Local energies of the spin-½ Ising dimerized J₁–J₂ chain with a field along x

Each cell n ∈ ℤ has spins aₙ and bₙ of length ½ (ħ = 1), and

H = Σₙ [aᶻₙbᶻₙ + 2 bᶻₙaᶻₙ₊₁ + 0.25 (aᶻₙaᶻₙ₊₁ + bᶻₙbᶻₙ₊₁) − 0.5 (aˣₙ + bˣₙ)].

Bound the ground-state energy per cell, e, by Barta's inequality with Jastrow functions.

Bounds are rounded outwards (lower ones down, upper ones and ⟨H⟩ up), but a fraction's decimal after ≈ is rounded to the nearest. Gaps come from the printed bounds.

No off-diagonal element in the z basis is positive. The ground state is then nonnegative, so for any ψ > 0, e is an average of the local energy Hψ/ψ per cell over configurations, and at least its minimum. A pattern lists the sites in the order a₁, b₁, a₂, … and repeats.

For ψ = 1 the local energy is 0.375 on ↑↑, −1.125 on ↑↓, −0.5 on ↑↑↑↓, −0.875 on ↑↑↓↓ and −23/24 on ↑↑↓↑↓↓, and a search of all patterns finds nothing lower than −1.125.

For ψ = Πₙ u^(2 aᶻₙbᶻₙ) v^(2 bᶻₙaᶻₙ₊₁), lowering aᶻₙ multiplies ψ by u^(−2bᶻₙ) v^(−2bᶻₙ₋₁); lowering bᶻₙ, by u^(−2aᶻₙ) v^(−2aᶻₙ₊₁) (with the values before the move).

pattern | local energy | at u = 2/3, v = 1/2
↑↑ | 0.875 − 0.5u⁻¹v⁻¹ | −0.6250
↑↓ | −0.625 − 0.5uv | −0.7917
↑↑↑↓ | −0.125(u⁻¹v⁻¹ + u⁻¹v + uv⁻¹ + uv) | −0.6771
↑↑↓↓ | −0.375 − 0.5u⁻¹v | −0.7500
↑↑↓↑↓↓ | −11/24 − (1/3)u⁻¹v − (1/6)uv | −0.7639

Each piece of the local energy depends on at most three consecutive spins, so a configuration is a path through overlapping words, and the lowest is a cycle. The table shows a few, including the lowest from a search of them all, the pattern ↑↓, so e ≥ −19/24 ≈ −0.7917.

For ψ = Πₙ u^(2 aᶻₙbᶻₙ) v^(2 (aᶻₙaᶻₙ₊₁ + bᶻₙbᶻₙ₊₁)) w^(2 bᶻₙaᶻₙ₊₁), lowering aᶻₙ multiplies ψ by u^(−2bᶻₙ) v^(−2aᶻₙ₋₁ − 2aᶻₙ₊₁) w^(−2bᶻₙ₋₁); lowering bᶻₙ, by u^(−2aᶻₙ) v^(−2bᶻₙ₋₁ − 2bᶻₙ₊₁) w^(−2aᶻₙ₊₁).

pattern | local energy | at u = 15/23, v = 22/21, w = 11/24
↑↑ | 0.875 − 0.5u⁻¹v⁻²w⁻¹ | −0.6491
↑↓ | −0.625 − 0.5uv⁻²w | −0.7612
↑↑↑↓ | −0.125(u⁻¹v⁻²w + u⁻¹v²w⁻¹ + uv⁻²w⁻¹ + uv²w) | −0.7421
↑↑↓↓ | −0.375 − 0.5u⁻¹v²w | −0.7607
↑↑↑↑↓↓ | 1/24 − (1/6)(u⁻¹w⁻¹ + u⁻¹w + u⁻¹v²w) | −0.7616
↑↑↑↓↓↓ | 5/24 − (1/6)(u⁻¹w + u⁻¹v²w⁻¹ + uw⁻¹) | −0.7579
↑↑↑↑↓↓↓↓ | 0.25 − 0.25(u⁻¹w⁻¹ + u⁻¹w) | −0.7621

With words of five spins, the search finds no cycle below the pattern ↑↑↑↑↓↓↓↓, so e ≥ −0.7621.

A matrix-product state of bond dimension 32 gives e ≤ −0.7453. Each row below optimizes one factor for every product of z components of its type and of even degree. Distances count places in the order above. The factors printed above were simplified, so a row of the same type can do better. A gap is the distance to −0.7453 as a fraction of |e| ≈ 0.7453.

products | factors | e ≥ | gap | some lowest patterns | ⟨H⟩ in ψ | time
pairs, distance ≤ 1 | 2 | −0.777 | 4.3% | ↑↑, ↑↓, ↓↑ | −0.7368 | 0.01 s
pairs, distance ≤ 2 | 4 | −0.761 | 2.1% | ↑↓, ↓↑, ↑↑↓↓ | −0.7430 | 0.01 s
pairs, distance ≤ 3 | 6 | −0.757 | 1.6% | ↑↓, ↓↑, ↑↑↑↓ | −0.7440 | 0.02 s
pairs, distance ≤ 4 | 8 | −0.75371 | 1.1% | ↑↓, ↓↑, ↑↑↓↓ | −0.7443 | 0.03 s
pairs, distance ≤ 5 | 10 | −0.7531 | 1.0% | ↑↓, ↓↑, ↑↑↑↓↑↓ | −0.7442 | 0.1 s
pairs, distance ≤ 6 | 12 | −0.7526 | 0.98% | ↑↓, ↓↑, ↑↑↓↑↓↓ | not computed | 0.3 s
degree ≤ 4, distance ≤ 3 | 8 | −0.7550 | 1.3% | ↑↑, ↑↓, ↓↑ | −0.7442 | 0.03 s
degree ≤ 4, distance ≤ 4 | 16 | −0.7510 | 0.76% | ↑↓, ↓↑, ↑↑↓↓ | −0.74492 | 0.06 s

So local energies and that state give −0.7510 ≤ e ≤ −0.7453. The lower bound comes from the optimized factors of the row “degree ≤ 4, distance ≤ 4”, by a separate certificate that is not printed. For comparison, locally translation-invariant density matrices on seven spins give e ≥ −0.7478 (0.3 s), a gap of 0.0025, which is 2.3 times narrower than the 0.0057 of local energies. Altogether, with those density matrices, −0.7478 ≤ e ≤ −0.7453.